Handy–Bessis bounds for a planar rotor in the potential 4 cos φ + 8 cos 2φ − 2 cos 4φ

A planar rotor has H = n² + V in units of its rotational constant, with V = 4 cos φ + 8 cos 2φ − 2 cos 4φ and n = −i d/dφ on functions of period 2π. V has local minima of −10.1 at φ ≈ ±1.63; a local minimum of 2.00 at φ = π; local maxima of 2.06 at φ ≈ ±2.88; a local maximum of 10.0 at φ = 0. Bound the lowest level, E₀.

Bounds, including derived ones, are rounded outwards (lower ones down, upper ones up). Widths come from the printed numbers, and keep two significant digits.

The lowest state has no node, so cₜ = ∫ψ cos tφ dφ are the moments of a positive measure. For a test function h, (H − E)h = R with
  R = −h″ + (4 cos φ + 8 cos 2φ − 2 cos 4φ − E)h.
At E = E₀, ∫Rψ dφ = 0. Taking h = cos tφ gives
  −cₜ₊₄ + 4cₜ₊₂ + 2cₜ₊₁ + [t² − E]cₜ + 2cₜ₋₁ + 4cₜ₋₂ − cₜ₋₄ = 0
With c₀ = 1, in terms of E, c₁, c₂ and c₃,
  c₄ = −0.5E + 2c₁ + 4c₂
  c₅ = 2 + 5c₁ − Ec₁ + 2c₂ + 3c₃
  c₆ = 4 − 2E + 10c₁ + 19c₂ − Ec₂ + 2c₃
  c₇ = 8 − E + 27c₁ − 4Ec₁ + 18c₂ + 21c₃ − Ec₃
  c₈ = 19 − 16E + 0.5E² + 82c₁ − 4Ec₁ + 148c₂ − 8Ec₂ + 16c₃

Their Toeplitz matrix must be positive. Where that fails, some h has R > 0, which the integral above forbids at E₀. At E = −6.6,
  h = 3.8 − 2 cos 2φ + cos 3φ + cos 4φ
  h″ = 8 cos 2φ − 9 cos 3φ − 16 cos 4φ
  R = 16.08 + 14.2 cos φ + 17.2 cos 2φ + 13.6 cos 3φ + 9 cos 4φ + 6 cos 5φ + 6 cos 6φ − cos 7φ − cos 8φ
R is positive, with minimum 0.63 at φ ≈ ±1.62. As h > 0 too, the local energy E + R/h exceeds E, and E₀ > −6.6 (Barta).
At E = −5.28,
  h = 100 − 21 cos φ − 107 cos 2φ + 17 cos 3φ + 30 cos 4φ − 4.6 cos 5φ − 5 cos 6φ + cos 7φ + cos 8φ
  h″ = 21 cos φ + 428 cos 2φ − 153 cos 3φ − 480 cos 4φ + 115 cos 5φ + 180 cos 6φ − 49 cos 7φ − 64 cos 8φ
  R = 28 + 25.72 cos φ + 31.04 cos 2φ + 6.36 cos 3φ + 14.2 cos 4φ + 3.712 cos 5φ + 17.4 cos 6φ + 10.88 cos 7φ + 21.28 cos 8φ + 10.6 cos 9φ + 9 cos 10φ − cos 11φ − cos 12φ
R is positive, with minimum 0.98 at φ ≈ ±1.70. Also h > 0, so E₀ > −5.28.
At E = −4.8,
  h = −12.4 + 4 cos φ + 17 cos 2φ − 2 cos 3φ − 4 cos 4φ + cos 5φ + cos 6φ
  h″ = −4 cos φ − 68 cos 2φ + 18 cos 3φ + 64 cos 4φ − 25 cos 5φ − 36 cos 6φ
  R = 20.48 + 16.6 cos φ + 20.4 cos 2φ + 14.4 cos 3φ + 11.6 cos 4φ + 11.8 cos 5φ + 9.8 cos 6φ + 8 cos 7φ + 8 cos 8φ − cos 9φ − cos 10φ
R is positive, with minimum 0.82 at φ ≈ ±1.31. Here h changes sign at φ ≈ ±0.502. Kept only where h < 0, so that hR < 0, the test function is a trial state of energy below E, so E₀ < −4.8.
At E = −5.16,
  h = −107 + 27.5 cos φ + 124 cos 2φ − 19 cos 3φ − 33 cos 4φ + 5.3 cos 5φ + 6 cos 6φ − 1.2 cos 7φ − cos 8φ
  h″ = −27.5 cos φ − 496 cos 2φ + 171 cos 3φ + 528 cos 4φ − 132.5 cos 5φ − 216 cos 6φ + 58.8 cos 7φ + 64 cos 8φ
  R = 31.88 + 37.1 cos φ + 34.84 cos 2φ + 17.86 cos 3φ + 9.32 cos 4φ − 2.452 cos 5φ − 4.84 cos 6φ − 14.792 cos 7φ − 14.56 cos 8φ − 12.1 cos 9φ − 10 cos 10φ + 1.2 cos 11φ + cos 12φ
R is positive, with minimum 0.24 at φ ≈ ±1.40. Here h changes sign at φ ≈ ±0.222, so E₀ < −5.16.
The table has the best bounds found as more moments are used, each with an exactly checked h. Diagonalization guides the search for E. The interval's width is relative to the first excitation energy, E₁ − E₀ ≈ 0.0290.

moments up to | largest parity block | E₀ | width | seconds
harmonic 4 | 3 | [−10.134, 10.040] | 700 | 0.03
harmonic 6 | 4 | [−8.404, 1.603] | 350 | 0.03
harmonic 8 | 5 | [−6.183, −3.490] | 93 | 0.04
harmonic 10 | 6 | [−5.477, −4.959] | 18 | 0.05
harmonic 12 | 7 | [−5.261, −5.177] | 2.9 | 0.06
harmonic 14 | 8 | [−5.226, −5.215] | 0.38 | 0.07
harmonic 16 | 9 | [−5.2212, −5.2199] | 0.045 | 0.07
harmonic 20 | 11 | [−5.2205640, −5.2205561] | 2.7×10⁻⁴ | 0.08
harmonic 24 | 13 | [−5.220560056, −5.220560022] | 1.2×10⁻⁶ | 0.1

Let E* be the lowest level for V = 2 cos φ + 8 cos 2φ − 2 cos 4φ. With test functions h,
  R = −h″ + (2 cos φ + 8 cos 2φ − 2 cos 4φ − E)h
  −cₜ₊₄ + 4cₜ₊₂ + cₜ₊₁ + [t² − E]cₜ + cₜ₋₁ + 4cₜ₋₂ − cₜ₋₄ = 0
  c₄ = −0.5E + c₁ + 4c₂
  c₅ = 1 + 5c₁ − Ec₁ + c₂ + 3c₃
  c₆ = 4 − 2E + 5c₁ + 19c₂ − Ec₂ + c₃
At E = −6.5,
  h = 3.5 − 2 cos 2φ + cos 4φ
  h″ = 8 cos 2φ − 16 cos 4φ
  R = 13.75 + 5 cos φ + 13 cos 2φ − cos 3φ + 7.5 cos 4φ + cos 5φ + 6 cos 6φ − cos 8φ
R is positive, with minimum 0.85 at φ ≈ ±1.63. Also h > 0, so E* > −6.5.
At E = −4.7,
  h = −11.5 + 2 cos φ + 16 cos 2φ − cos 3φ − 4 cos 4φ + 0.5 cos 5φ + cos 6φ
  h″ = −2 cos φ − 64 cos 2φ + 9 cos 3φ + 64 cos 4φ − 12.5 cos 5φ − 36 cos 6φ
  R = 15.95 + 8.9 cos φ + 15.2 cos 2φ + 6.3 cos 3φ + 7.7 cos 4φ + 5.85 cos 5φ + 9.2 cos 6φ + 4 cos 7φ + 8 cos 8φ − 0.5 cos 9φ − cos 10φ
R is positive, with minimum 1.0 at φ ≈ ±1.92. Here h changes sign at φ ≈ ±0.426, so E* < −4.7.
Moments up to harmonic 24 put E* in [−5.064670907, −5.064670882], and E* − E₀ in [0.155889115, 0.155889174].